Building the Kantorovich potential of three electrons on 11 sites of a triangular lattice

A finite lattice model has three electrons, at most one per site. Along two unit vectors at 60°, the sites are A (1,0), B (2,0), C (2,1), D (3,1), E (0,2), F (1,2), G (2,2), H (3,2), J (1,3), K (2,3), L (1,4):

  A B
     C D
  E F G H
     J K
      L

The Coulomb pair energy 36/r is rounded to w = 36, 21, 18, 14, 12, 10, 10, 9 at squared distances r² = 1, 3, 4, 7, 9, 12, 13, 16. The mean occupations are ρ = A 0.2, B 0.2, C 0.2, D 0.2, E 0.4, F 0.2, G 0.4, H 0.4, J 0.2, K 0.4, L 0.2. A plan is a mixture of configurations (lists of occupied sites) with these means, and V is the least mean repulsion of any plan. No quantum state with these occupations has less.

The pair energies are
   B  C  D  E  F  G  H  J  K  L
A 36 21 14 21 18 14 10 12 10  9
B    36 21 18 21 18 14 14 12 10
C       36 21 36 36 21 21 18 14
D          14 21 36 36 18 21 14
E             36 18 12 21 14 14
F                36 18 36 21 18
G                   36 36 36 21
H                      21 36 18
J                         36 36
K                            36

Given any potential u on the sites, call a configuration's repulsion minus its sum of u its net energy. If c is the lowest of the 165 net energies, averaging gives V ≥ c + Σ u_i ρ_i. Start from the Fermi–Amaldi potential, 2/3 of Σ_{j≠i} w_ij ρ_j, rounded: u = A 29, B 35, C 47, D 45, E 31, F 50, G 50, H 41, J 49, K 43, L 37. The lowest are ADJ, DFL, with c = 44 − 29 − 45 − 49 = −79, so V ≥ −79 + 124.4 = 45.4.

If every lowest configuration has at most k electrons in a set S, but ρ(S) > k, raising u on S by δ gains δ(ρ(S) − k), until a fuller configuration ties. Each step scans many sets for an S with a large gain. It lists the configurations that are lowest, then one that ties with them soonest and its present net energy.
1. S = CEG has ρ = 1 but gets none from ADJ, DFL. CHJ has 1 there, at 63 − 47 − 41 − 49 = −74, so δ = 5. Now u = (29, 35, 52, 45, 36, 50, 55, 41, 49, 43, 37), c = −79, V ≥ 50.4.
2. S = GHK has ρ = 1.2 but gets at most 1 from ADJ, CHJ, DFL. AGK has 2 there, at 60 − 29 − 55 − 43 = −67, so δ = 12. Now u = (29, 35, 52, 45, 36, 50, 67, 53, 49, 55, 37), c = −91, V ≥ 52.8.
3. S = ABDEFJ has ρ = 1.4 but gets 1 from AGK, BGK, CHJ. AHJ has 2 there, at 43 − 29 − 53 − 49 = −88, so δ = 3. Now u = (32, 38, 52, 48, 39, 53, 67, 53, 52, 55, 37), c = −94, V ≥ 54.
4. S = EFL has ρ = 0.8 but gets none from AGK, AHJ, BGK, BHJ, CHJ. BGL has 1 there, at 49 − 38 − 67 − 37 = −93, so δ = 1. Now u = (32, 38, 52, 48, 40, 54, 67, 53, 52, 55, 38), c = −94, V ≥ 54.8.

The lowest configurations can now be mixed into ρ, and such a plan attains the bound:
probability | configuration | repulsion | sum of u
0.2 | AHJ | 10 + 12 + 21 = 43 | 137
0.2 | BGL | 18 + 10 + 21 = 49 | 143
0.2 | CEK | 21 + 18 + 14 = 53 | 147
0.2 | DFK | 21 + 21 + 21 = 63 | 157
0.2 | EGH | 18 + 12 + 36 = 66 | 160
Hence V = 0.2·43 + 0.2·49 + 0.2·53 + 0.2·63 + 0.2·66 = 54.8, which is 38.72 below the mean field, Σ_{i<j} w_ij ρ_i ρ_j = 93.52. Relative to that 38.72, the gap was 24% initially, 11% after step 1, 5.2% after step 2 and 2.1% after step 3.

A state with this density exceeds V by its mean net energy above c. The next configurations are AFH (1 above), AGL (1 above), BFK (1 above), AFK (2 above), AGH (2 above) and BFH (2 above), which ties with one other. So any state with this density, quantum or classical, whose repulsion is at most 54.9 has at least 90% of its probability on the eleven lowest ones.